Sturmian bounds for H₉⁸⁺ as a centred cube

Nucleus 1 (charge 1) is at the origin; nuclei 2–9 (charge 1) are 3 from the origin along (±1,±1,±1). They are held fixed. An electron in ℝ³, at distances r₁, …, r₉ from them, has H = −½Δ − 1/r₁ − … − 1/r₉ in atomic units. We enclose its ground energy E.

Bounds are rounded outwards (lower ones down, upper ones up), and the ratios Mv/v up for E's lower bound and down for its upper one. Gaps and percentages of −E come from the printed bounds.

The point group Oh makes the sites within {2–9} equivalent. The table gives the distances Rᵢⱼ, the potential of the other charges Zⱼ, and ⟨H⟩ (rounded up) in each nucleus's own 1s orbital. Distances, overlaps and matrices are shown rounded, but used unrounded.
site | to 1 | to 2–9 | Σ Zⱼ/Rᵢⱼ | 1s energy
1 | – | 3 (×8) | 2.67 | −3.14
2 | 3 | 3.46 (×3), 4.90 (×3), 6 | 1.98 | −2.47
Site 1 gives E ≤ −3.14, and merging all 9 units of charge gives E ≥ −40.5.

In the inner product of −½Δ + k²/2, k/rᵢ = Σₙ Pᵢₙ/n, where Pᵢₙ projects on the n² Sturmians of shell n about site i (hydrogen orbitals, all with exponent k). So H ≥ −k²/2 exactly when K = Σ ZᵢPᵢₙ/n is at most k (Birman–Schwinger). Past shell N, replacing 1/n by 1/(N+1) raises K and gives a lower bound on E, while replacing it by 0 gives an upper bound. As Σₙ Pᵢₙ = 1, either leaves a finite matrix.

For N = 1, K ≤ 4.5 + ½Σ ZᵢPᵢ₁, and that sum's nonzero eigenvalues are those of Mᵢⱼ = S(Rᵢⱼ)Zⱼ, with the overlap S(R) = (1+kR)e^(−kR). For a positive v, the top one lies between the least and greatest (Mv)ᵢ/vᵢ (Collatz–Wielandt). At k = 5.1, S(3) = 3.7×10⁻⁶ and the rest are under 0.0005. With v = 1 the greatest ratio is 1.001. So K ≤ 4.5 + 1.001/2 ≤ 5.1, and E ≥ −13.005.
For the upper bound, K ≥ Σ ZᵢPᵢ₁. At k = 1.35, S(3) = 0.088, S(3.46) = 0.053, S(4.90) = 0.010 and S(6) = 0.0028. Here are M, with its columns summed over equivalent sites, and a v:
M | 1 | 2–9 | v | Mv/v
1 | 1 | 0.704 | 2 | 1.351
2 | 0.088 | 1.192 | 1 | 1.367
So K reaches 1.351 ≥ 1.35, and E ≤ −0.91125.

For N = 2, K ≤ 3 + Σ Zᵢ(2Pᵢ₁/3 + Pᵢ₂/6). The ground state is positive, hence symmetric, which leaves 5 functions: the 1s, the 2s and the 2p that points away from the centroid, each summed over equivalent sites and divided by the root of their number. With w = kR, overlaps along a bond are e^(−w) times −2w²/3 (1s, 2s), 1+w−2w²/3+w³/3 (2s, 2s), 2w(1+w)/3 (1s, facing 2p), w(1+w−w²)/3 (2s, facing 2p), 1+w−w³/3 (parallel 2pσ) and 1+w+w²/3 (2pπ). At k = 3.7, let G be the Gram matrix, and d be 3.7 − 3 divided by 2Zᵢ/3 or Zᵢ/6. Then G ≤ diag(d) proves K ≤ k.
G | 1s on 1 | 2s on 1 | 1s on 2–9 | 2s on 2–9 | 2p on 2–9 | d
1s on 1 | 1.000 | 0.000 | 0.001 | −0.004 | −0.004 | 1.05
2s on 1 | 0.000 | 1.000 | −0.004 | 0.016 | 0.018 | 4.2
1s on 2–9 | 0.001 | −0.004 | 1.000 | −0.001 | −0.001 | 1.05
2s on 2–9 | −0.004 | 0.016 | −0.001 | 1.005 | 0.003 | 4.2
2p on 2–9 | −0.004 | 0.018 | −0.001 | 0.003 | 1.002 | 4.2
diag(d) − G has the positive pivots 0.0500, 3.20, 0.0499, 3.19 and 3.20, so E ≥ −6.845.

More shells, with k tuned, give these bounds in interval arithmetic. Only functions invariant under Oh are needed, as the ground state is positive.
N | functions | tail 9/(N+1) | lower | upper | gap/(−E) | time
1 | 2 | 9/2 | −12.6 | −0.9 | 370% | 20 ms
2 | 5 | 3 | −6.73 | −1.34 | 170% | 10 ms
3 | 9 | 9/4 | −4.52 | −1.87 | 84% | 20 ms
4 | 15 | 9/5 | −3.54 | −2.38 | 37% | 10 ms
6 | 35 | 9/7 | −3.21 | −3.06 | 4.7% | 10 ms
8 | 68 | 1 | −3.179 | −3.144 | 1.1% | 20 ms
12 | 182 | 9/13 | −3.1682 | −3.1587 | 0.30% | 60 ms
16 | 383 | 9/17 | −3.1661 | −3.1620 | 0.13% | 0.2 s
20 | 694 | 3/7 | −3.1654 | −3.1631 | 0.073% | 0.6 s
From N = 12 to 20 the gap falls like N^−2.8. The upper bound passes site 1's −3.14 by N = 8. An uncertified Ritz calculation in 387 Gaussians gives −3.1644.

A cut only misprices the weight beyond it. Here, uncertified, are the N = 20 trial state's weights ⟨Pᵢₙ⟩ in percent, the Gaussians' ⟨1/rᵢ⟩ = −∂E/∂Zᵢ, and the same derivative of the N = 2 lower bound.
site | n=1 | 2 | 3 | 4 | 5 | 6 | 7 | n>7 | ⟨1/rᵢ⟩ | at N=2
1 | 46.1 | 34.8 | 13.7 | 3.9 | 0.9 | 0.2 | 0.2 | 0.2 | 1.02 | 2.31
2 | 0.8 | 3.0 | 10.4 | 24.6 | 32.3 | 20.0 | 5.0 | 3.9 | 0.336 | 1.39
So ⟨−½Δ⟩ ≈ −3.164 + 1.02 + 8×0.336 ≈ 0.54. Cutting only some sites from 20 shells to 2 drops the lower bound from −3.166 to −6.723 for {2–9} (112% of −E) and −3.177 for {1} (0.35%).

Taking one nucleus away, with the others fixed, releases its repulsion less the rise in E:
removed | N | new E | repulsion lost | net energy released
1 | 16 | [−2.4524, −2.4484] | [2.6666, 2.6667] | [1.9496, 1.9560]
2 | 12 | [−2.8527, −2.8439] | [1.9783, 1.9784] | [1.656, 1.668]
Losing nucleus 1 provably releases most among these.